Weighted clusters for the spin-1 bilinear-biquadratic model on the bond-decorated PtS net, J = (1, 1), b = 0.8

Spins 1 sit on the infinite PtS net with an extra site on every bond. Its 3D cell has twelve sites (A1, A2, B1, B2, C1 to C8), and C3(0,1,0) is C3 shifted by (0,1,0) cells. Each cell's 16 bonds form two symmetry classes:
class 1, J₁ = 1: A1–C1, A1–C2, A1–C3(0,1,0), A1–C7, A2–C4, A2–C5, A2–C6, A2–C8 (making four-arm stars)
class 2, J₂ = 1: B1–C1, B1–C3, B1–C4, B1–C5(−1,0,0), B2–C2(0,0,−1), B2–C6(−1,0,0), B2–C7(0,−1,−1), B2–C8 (making four-arm stars)
H = Σ J [Sᵢ·Sⱼ + b (Sᵢ·Sⱼ)²] counts each bond once, with b = 0.8 and ħ = 1. Bound the ground-state energy per site, e.

Bounds are rounded outwards (lower ones down, upper ones up). Unless stated otherwise, gaps and percentages come from the printed numbers.

Let c₁, c₂ be the means of ⟨S·S⟩ over each class and q₁, q₂ those of ⟨(S·S)²⟩ over each class. Then e = (2/3)c₁ + (2/3)c₂ + (8/15)q₁ + (8/15)q₂. One bond has S·S = −2, −1, 1 at total spin 0, 1, 2, with levels 1.2, −0.2, 1.8. Term by term, e ≥ −(4/3) × 0.2 > −0.2667.

Any state bounds e from above. These repeat a unit along the given cell vectors, perhaps with commuting or disjoint gates on top, so that interval arithmetic can evaluate them on the infinite lattice.
optimized unit | repeated by | e ≤
twelve unentangled spins | (1,0,0) (0,1,0) (0,0,1) | 0.8 + 10⁻⁶
one 9-site, one 8-site and one 7-site cluster | (1,1,0) (1,−1,0) (0,0,1) | 0.5337
one 9-site, one 8-site and one 7-site cluster joined by seven 3-site gates | (1,1,0) (1,−1,0) (0,0,1) | 0.4532

For Anderson's cluster bound, spread one cell's total couplings, 8 for c₁, 8 for c₂, 6.4 for q₁ and 6.4 for q₂, over the matching terms in a cluster, to make an operator W. Averaged over its symmetry copies, ⟨W⟩ = 12e in the ground state, so e ≥ λ/12 for its lowest eigenvalue λ. The weights can be tuned, and other terms added with weights that cancel over equivalent places, since neither changes that average. These are six of 40 clusters tried with tuned weights, each the best trade-off of bound and simplicity in its size range, except V, picked as a weaker contrast:
I, C1 with its two neighbours and one further site: C1, A1, B1, C3
II, B1 with three of its four neighbours and one further site: B1, C1, C4, C5(−1,0,0), A1
III, C1 with its two neighbours and four further sites: C1, A1, B1, C2, C3(0,1,0), C4, C5(−1,0,0)
IV, C1 with its two neighbours and five further sites: C1, A1, B1, C3, C3(0,1,0), C7, C4, C5(−1,0,0)
V, an octagon: A1, C1, B1, C3, A1(0,−1,0), C7(0,−1,0), B2(0,0,1), C2
VI, an octagon with two of its eight neighbours: A1, C1, B1, C3, A1(0,−1,0), C7(0,−1,0), B2(0,0,1), C2, C4, C5(−1,0,0)

The table has certified lower bounds on e, with the number of free weights in brackets. The gap is from a row's best bound to the best trial state's energy, relative to 0.9690, that state's depth below the infinite-temperature energy 64/45.
cluster | sites | bonds by class | equal weights | tuned weights | added pair terms | added four-site terms | gap | seconds
I | 4 | 1+2 | −0.0627 | −0.0596 (2) | none free | none free | 53% | <0.1
II | 5 | 1+3 | −0.0249 | 0.0292 (2) | none free | none free | 44% | 0.1
III | 7 | 3+3 | 0.1585 | 0.1890 (6) | none free | none free | 27% | 0.1
IV | 8 | 3+4 | 0.2561 | 0.2724 (8) | 0.2755 (12) | 0.2757 (17) | 18% | 1
V | 8 | 4+4 | 0.1369 | none free | none free | none free | 33% | 0.1
VI | 10 | 4+6 | 0.1398 | 0.1753 (6) | 0.1765 (16) | not run | 29% | 12
On IV, tuned weights close 8.3% of the gap from 0.2561, added pair terms 1.6% and added four-site terms 0.10%. The 8 sites of IV beat the 10 of VI by 0.0992.

Number the sites of IV from 1 to 8. Each row's terms share its weight evenly.
for | terms | equal weight | mean in a ground state of that W | tuned weight
c₁ | 1–2 | 8/3 | −0.546 | 3
c₁ | 2–5 | 8/3 | −0.905 | 2.5
c₁ | 2–6 | 8/3 | −0.905 | 2.5
c₂ | 1–3 | 2 | −0.551 | 2.45
c₂ | 3–4 | 2 | −0.775 | 1.85
c₂ | 3–7, 3–8 | 4 | −0.775 | 3.7
q₁ | 1–2 | 32/15 | 1.269 | 2.47
q₁ | 2–5 | 32/15 | 1.057 | 1.96
q₁ | 2–6 | 32/15 | 1.057 | 1.97
q₂ | 1–3 | 1.6 | 1.362 | 1.71
q₂ | 3–4 | 1.6 | 1.191 | 1.56
q₂ | 3–7, 3–8 | 3.2 | 1.191 | 3.13
Equal weights let c₁ be −0.905 on 2–6 but −0.546 on the equivalent 1–2. Tuning gives these two terms the weights 2.5 and 3.0, and both means become −0.781 in a mixture of the tuned W's lowest states. For total Sᶻ = 0, 1, 2, 3, 4, W's lowest levels are 3.2683, 3.2683, 3.2700, 4.3695, 4.7083, and no other sector goes below the least of them. With these rounded weights, interval Cholesky factorization proves W ≥ 3.2682, so e ≥ 0.2723. The table's 0.2724 comes from a separate certificate, with the weights tuned to seven decimals.

That optimum still tells apart operators that the lattice makes equivalent. Added terms equalize the sets (a) and (b) in turn, each the best of up to four tried, using two of the four further free weights.
set | added terms | mean just before its turn | weight
(a) | S·S on 1–7, 1–8 | −0.074 | −0.131
(a) | S·S on 4–7, 4–8 | 0.204 | 0.131
(b) | S·S on 1–4 | −0.140 | −0.065
(b) | S·S on 7–8 | 0.117 | 0.065
The twelve earlier weights are now 3.003, 2.498, 2.499, 2.635, 1.788, 3.577, 2.432, 1.984, 1.984, 2.231, 1.39, 2.779. With this rounding, W ≥ 3.3046, so e ≥ 0.2753, a gain of 0.003. With unrounded weights, the two steps bring 75% and 25% of the gain. The table's 0.2755 comes from a separate certificate, with all twelve free weights tuned to seven decimals.

The best lower bound is the table's entry for IV with added four-site terms, whose certificate isn't printed. So 0.2757 ≤ e ≤ 0.4532, which is 0.3468 to 0.5243 below the unentangled state's 0.8. Diagonalizing 12 sites with periods (1,0,0) (0,1,0) (0,0,1) gives an uncertified 0.3601.
uncertified mean | optimum of cluster IV | best trial state | difference × coefficient in e
c₁ | −0.7772 | −0.7355 | 0.0278
c₂ | −0.6883 | −0.7335 | −0.0301
q₁ | 1.1408 | 1.3392 | 0.1058
q₂ | 1.2082 | 1.3466 | 0.0738
The last column adds up to 0.1773, which differs from cluster IV's gap of 0.1775 owing to rounding.

Retuning cluster IV, without added terms, at other values of b gives these bounds, beside its uncertified means:
b | e ≥ | c₁ | c₂ | q₁ | q₂
0.2 | −1.0926 | −1.31 | −1.22 | 2.27 | 2.18
0.4 | −0.5177 | −1.26 | −1.18 | 2.10 | 2.06
0.6 | −0.0558 | −0.85 | −0.79 | 1.24 | 1.35
1 | 0.5761 | −0.74 | −0.61 | 1.09 | 1.13
1.2 | 0.8649 | −0.70 | −0.55 | 1.06 | 1.07
1.6 | 1.4214 | −0.67 | −0.50 | 1.03 | 1.03
Used as a trial state at another b, the original ground state has energy e + ((2/3)q₁ + (2/3)q₂)(b − 0.8), which can't be below that row's bound. Since e ≤ 0.4532, b = 0.4 gives (2/3)q₁ + (2/3)q₂ ≤ (−0.5177 − 0.4532)/(−0.4) ≤ 2.428.